The mean square radius and mean inverse square radius of the relative motion of two trapped electrons, for l = 2

One particle moves in the 3D continuum with H = −½∇² + V, where V = 1/(4r) + r²/2. Its lowest state with angular momentum l = 2 is ψ, with energy E₀. Enclose the mean square radius ⟨r²⟩ and the mean inverse square radius ⟨1/r²⟩, using trial functions that are r² exp(−κr) times a polynomial of n terms. Bounds are rounded outwards. Widths are taken from the printed bounds; other table entries, intermediate steps and diagnostics use unrounded values.

The bound τ is rounded up, except where it multiplies another number. The table's energies E and the margin after “within” are rounded up too.

Dropping the repulsion leaves an oscillator, so the second l = 2 level is at least β = 11/2.

Take the radial trial function φ = (1 − 10r)g, with g = r² exp(−5r/2). Averages over the density g²r² are [rᵏ] = (k + 6)!/(720×5ᵏ). Hφ = hg, with h = 151/(4r) − 845/8 + 125r/4 + r²/2 − 5r³. The squared norm is 1 − 28 + 224 = 197, while [(1 − 10r)h] = 755/24 − 3865/8 + 3045/2 − 17472/25 − 1008/25 + 2016/5 = 4409/6 ≈ 734.833 and [h²] = 13519283/4800 ≈ 2816.52. So E ≈ 3.7301, which before rounding leaves the variance σ² ≈ 0.38326. By Temple and Eckart, φ's angle to ψ has tan θ ≤ τ = σ/(β − E) = 0.61908/1.7699 ≈ 0.3498.

A small angle alone does not bound an unbounded A. But expanding ⟨ψ|A|φ⟩ about either state shows that their means differ by at most τ(Δ + Δ_ψ), where Δ and Δ_ψ are the standard deviations of A in φ and ψ. For A = r², φ has ⟨A⟩ = 728/197 ≈ 3.695 and ⟨A²⟩ = 97776/4925, so Δ = 2.489. The gap limits ψ's spread: Aψ's excited part has the energy ½⟨A′²⟩, so Δ_ψ² ≤ ⟨A′²⟩/(2(β − E)) = 1.130⟨r²⟩. The unknown X = ⟨r²⟩ then obeys X ≤ 4.566 + 0.3718√X, so X ≤ 5.433. From below, A ≥ 0 is enough (Weinhold): ⟨A⟩ ≥ ⟨ψ|A|φ⟩²/3.695 ≥ (3.695 − 0.3498×2.489)²/(3.695(1 + τ²)) ≈ 1.923.

For A = 1/r², Hardy's inequality for l = 2 gives A ≤ 8T/25. As V ≥ 0, the kinetic energy obeys T ≤ H. The error δ = φ − ψ cos θ has ‖δ‖² ≤ τ²/(1 + τ²) = 0.1091 and, by Temple, ⟨δ|H − E₀|δ⟩ = E − E₀ ≤ σ²/(β − E) = 0.217. So ⟨δ|T|δ⟩ ≤ (0.217 + 0.109×3.730) ≈ 0.624. In φ, ⟨A⟩ = 505/1182 ≈ 0.4272, and since √⟨A⟩ is a norm, cos θ √⟨A⟩ in ψ is within 0.447 of 0.6536. That gives [0.04, 1.36].

Each row takes the round κ with the least τ, in a range set by a numerical estimate of ⟨r⟩, with round coefficients up to n = 2 and Ritz vectors beyond, all evaluated in exact rationals. The times leave out the search:
n | κ | ms | E | σ | τ | ⟨r²⟩ in φ | in ψ | ⟨1/r²⟩ in φ | in ψ
1 | 7/4 | 0.3 | 3.96280 | 1.25 | 0.814 | 4.571 | [0.3, 10.5] | 0.4083 | [0.00, 4.00]
2 | 5/2 | 0.8 | 3.73012 | 0.619 | 0.350 | 3.695 | [1.92, 5.44] | 0.4272 | [0.04, 1.36]
3 | 3 | 1 | 3.68160 | 0.386 | 0.213 | 3.759 | [2.72, 4.73] | 0.3907 | [0.121, 0.851]
4 | 11/3 | 2 | 3.65717 | 0.242 | 0.132 | 3.625 | [3.05, 4.18] | 0.3903 | [0.204, 0.648]
6 | 7/2 | 2 | 3.65012 | 0.0751 | 0.0406 | 3.581 | [3.42, 3.75] | 0.3895 | [0.325, 0.461]
8 | 7/2 | 4 | 3.64956 | 0.0257 | 0.0139 | 3.576 | [3.52, 3.63] | 0.3894 | [0.366, 0.413]
12 | 13/3 | 9 | 3.64951 | 0.00128 | 0.000695 | 3.5752 | [3.5725, 3.5780] | 0.3894 | [0.3882, 0.3906]

The last intervals are 0.15% and 0.62% of their middles wide. Finite differences (uncertified) give ⟨r²⟩ = 3.575 and ⟨1/r²⟩ = 0.3894, and the rest of the spectrum from 5.64, so β keeps 93% of the gap. The worked φ's true tan θ is 0.14, against 0.35. For ⟨r²⟩, the true Δ_ψ is 1.90, against the last row's bound of 1.97.